Bazley's bounds for two particles on a sphere, with Lorentzian repulsion

Two spin-½ fermions on the surface of a sphere in ℝ³ have H = −½(∇₁² + ∇₂²) + V, with V = 20/(1 + r²) along the chord r, for unit radius. E is the lowest level of symmetry ¹D°, whose states are functions of r times (x₁y₂ − x₂y₁)(z₁ − z₂) + (x₁z₂ − x₂z₁)(y₁ − y₂).

Bounds are rounded outwards (lower ones down, upper ones up). Gaps come from the printed numbers.

Write the state as f(r) times the free state with orbital momenta 1 and 2. On f, H = 4 + K + V, and means ⟨…⟩ have the weight r⁵(4 − r²) on [0, 2]. Here Krᵏ = ¼k(k + 8) rᵏ − k(k + 4) rᵏ⁻², so Kr² = −12 + 5r² and Kr⁴ = −32r² + 12r⁴. ⟨Krᵏ⟩ = 0 gives ⟨r²⟩ = 12/5, ⟨r⁴⟩ = 32/5, ⟨r⁶⟩ = 128/7, ⟨r⁸⟩ = 384/7 and ⟨r¹⁰⟩ = 512/3.

K has eigenfunctions f₀ = 1, f₁ = 1 − (5/12)r² and f₂ = 1 − r² + (7/32)r⁴, at 0, 5 and 12, and ⟨f₁²⟩ = ⟨1 − (5/6)r² + (25/144)r⁴⟩ = 1 − 2 + 10/9 = 1/9 and ⟨f₂²⟩ = ⟨1 − 2r² + (23/16)r⁴ − (7/16)r⁶ + (49/1024)r⁸⟩ = 1 − 24/5 + 46/5 − 8 + 21/8 = 1/40. If P projects on the first n, Schwarz's inequality gives Bazley's V ≥ P(PV⁻¹P)⁻¹P. K plus this smaller operator is an n × n matrix with all other levels untouched, so its levels are lower bounds. V⁻¹ = (1 + r²)/20 needs
⟨f₀|1 + r²|f₀⟩ = ⟨1 + r²⟩ = 1 + 12/5 = 17/5
⟨f₀|1 + r²|f₁⟩ = ⟨1 + (7/12)r² − (5/12)r⁴⟩ = 1 + 7/5 − 8/3 = −4/15
⟨f₁|1 + r²|f₁⟩ = ⟨1 + (1/6)r² − (95/144)r⁴ + (25/144)r⁶⟩ = 1 + 2/5 − 38/9 + 200/63 = 37/105
⟨f₀|1 + r²|f₂⟩ = ⟨1 − (25/32)r⁴ + (7/32)r⁶⟩ = 1 − 5 + 4 = 0
⟨f₁|1 + r²|f₂⟩ = ⟨1 − (5/12)r² − (25/32)r⁴ + (209/384)r⁶ − (35/384)r⁸⟩ = 1 − 1 − 5 + 209/21 − 5 = −1/21
⟨f₂|1 + r²|f₂⟩ = ⟨1 − r² − (9/16)r⁴ + r⁶ − (399/1024)r⁸ + (49/1024)r¹⁰⟩ = 13/168.
Normalized, V⁻¹ ≈ [[0.1700, −0.04000, 0], [−0.04000, 0.1586, −0.04518], [0, −0.04518, 0.1548]], which is inverted before rounding.
n = 1 gives the level 20/(17/5) ≈ 5.882, but f₁ stays at 5, so only E − 4 ≥ 5.
For n = 2, inverting and adding K gives [[6.2535, 1.5775], [1.5775, 11.7042]], with lowest eigenvalue 8.97885 − √(2.72535² + 1.5775²) ≈ 5.830 < 12, so E − 4 ≥ 5.829.
For n = 3, inverting and adding K gives [[6.2895, 1.7304, 0.5051], [1.7304, 12.3544, 2.1468], [0.5051, 2.1468, 19.0882]], with lowest eigenvalue 5.830 < 21, so E − 4 ≥ 5.830.

Rayleigh–Ritz in the same functions gives upper bounds. Here are the bounds on E − 4, with gaps relative to V's shift of this level, about 5.83.
n | lower | upper | gap
1 | 5.000 | 6.295 | 22%
2 | 5.82991 | 5.83059 | 0.012%
4 | 5.83022138 | 5.83022226 | 1.5×10⁻⁵%
8 | 5.83022203710 | 5.83022203718 | 1.4×10⁻⁹%
Altogether 9.83022203710 ≤ E ≤ 9.83022203718.